14 + 12 unequal charges on the sphere S² with the long-range repulsion −r

26 classical particles lie on the unit sphere in ℝ³: 14 of kind A with charge q = 1 and 12 of kind B with charge q = 2. A pair at chord distance r has the energy qq′ times −r. Enclose the lowest total energy E₀.

Bounds are rounded outwards (lower ones down, upper ones up). Unless stated otherwise, gaps come from the printed bounds, and shares of the gap are rounded so that they add up.

With t = x·y = 1 − r²/2, two unit charges have f(t) = −(2 − 2t)^(1/2). The zonal polynomials of S² are P₁ = t, P₂ = (3t² − 1)/2, P₃ = (5t³ − 3t)/2, P₄ = (35t⁴ − 30t² + 3)/8, … By the addition theorem, Σ_ij z_i z_j P_k(t_ij) ≥ 0 for any weights z.

First take z = q. Then any h = Σ c_k P_k ≤ f with c₁, c₂, … ≥ 0 gives E₀ ≥ [1444c₀ − 62h(1)]/2, as Σq = 38 and Σq² = 62. That is the Delsarte–Yudin problem for M = 722/31 ≈ 23.29 equal particles. If their low multipoles vanished, a particle's partners would have Σ t^j = M⟨t^j⟩ − 1, with the uniform average ⟨t^j⟩, that is −1, 6.7634, −1, 3.6581, −1, 2.3272, … The best h of degree m touches f at the nodes t of their Gauss or Radau rule, with weights w, and proves 31 Σ w f. The table skips some m, and uses the unrounded t and w.
m | t (w) | f(t) | lower bound
1 | −0.045 (22.29) | −1.446 | −999.0
2 | −1 (5.54), 0.271 (16.75) | −2.000, −1.208 | −970.5
3 | −0.601 (11), 0.497 (11.29) | −1.789, −1.003 | −961.23
4 | −1 (2.42), −0.335 (11.2), 0.596 (8.67) | −2.000, −1.634, −0.8983 | −958.81
5 | −0.794 (5.93), −0.080 (9.62), 0.663 (6.74) | −1.894, −1.470, −0.8205 | −957.808
7 | −0.896 (3.07), −0.482 (6.33), 0.127 (7.4), 0.702 (5.49) | −1.947, −1.722, −1.321, −0.7717 | −957.472

A single h touches f at the same t for all pairs, whatever their charges. Instead give pairs of the kinds a and b their own h_ab = c_ab + Σ G_k[a, b] P_k ≤ f. If the matrices G_k are positive semidefinite, each multipole term T_k = ½ Σ_ij q_i q_j G_k[a_i, a_j] P_k(t_ij) is nonnegative, and E is a constant plus Σ_pairs qq′(f − h_ab) + Σ T_k. A certificate of degree 4, checked in interval arithmetic, is
h_AA = −1.34189 + 0.783 P₁ + 0.1645 P₂ + 0.0597 P₃ + 0.02 P₄
h_AB = −1.34234 + 0.7791 P₁ + 0.1597 P₂ + 0.0542 P₃ + 0.0159 P₄
h_BB = −1.34321 + 0.7753 P₁ + 0.1551 P₂ + 0.0494 P₃ + 0.0128 P₄
The G_k pass an exact positivity test, with determinants 6.3×10⁻⁵, 9.9×10⁻⁶, 1.2×10⁻⁵, 3.2×10⁻⁶. The constant is qq′c_ab for each pair, less ½q² Σ_k G_k[a, a] for each particle:
E₀ ≥ 91 × (−1.34189) + 336 × (−1.34234) + 264 × (−1.34321) − 7 × 1.0272 − 24 × 0.9926 = −958.75847.

Semidefinite programs give the best certificates. The middle columns are the dual optimum's nearest shell with at least 0.05 partners, as t (partners), and are uncertified.
degree | A around A | A around B | B around B | lower bound | seconds
1 | −0.009 (13) | −0.037 (14) | −0.067 (11) | −998.9 | 0.04
2 | 0.321 (10.4) | 0.281 (10.13) | 0.239 (8.49) | −970.5 | 0.08
4 | 0.667 (6.5) | 0.608 (4.44) | 0.548 (4.96) | −958.73 | 0.1
6 | 0.786 (4.73) | 0.702 (2.39) | 0.623 (4.09) | −957.416 | 0.2
9 | 0.815 (4.39) | 0.73 (1.38) | 0.63 (4.46) | −957.2901 | 0.4
15 | 0.818 (4.55) | 0.726 (1.11) | 0.636 (4.52) | −957.2801 | 0.4
24 | 0.818 (4.52) | 0.727 (1.12) | 0.636 (4.5) | −957.2797 | 0.9

The best of 800 numerical descents (point group Cs) has its nearest pairs in these ranges (up to four in a row).
pairs | t (partners) | energy of all such pairs
A around A | 0.86 to 0.76 (2.57), 0.59 (0.14), 0.5 to 0.31 (2), 0.22 (0.14) | −125.73220
A around B | 0.75 to 0.69 (2.92), 0.36 to 0.09 (3.83), −0.02 to −0.13 (2.08), −0.21 to −0.26 (0.83) | −456.61516
B around B | 0.65 to 0.6 (3.17), 0.15 to 0.1 (1.33), 0.04 to −0.03 (1), −0.14 to −0.26 (1.33) | −374.91141
So −957.2797 ≤ E₀ ≤ −957.2587. Relative to the correlation energy (the 35.93 saved over random positions), the gap is 0.59% with a single h of degree 7, and with matrices 116% at degree 1, 37% at 2, 4.1% at 4, 0.44% at 6, 0.087% at 9, 0.060% at 15 and 0.058% at 24.

From unrounded values, the last gap comes from f − h on AA pairs (23%), f − h on AB pairs (11%), f − h on BB pairs (11%), T₃ (10%) and other terms, each no larger (45% in all). In the degree-24 certificate, the top eigenvectors of G₁, G₂, …, times the charges, weight a B 1.99, 1.92, 1.79, 1.58, 1.27 times as much as an A, against the charge ratio 2.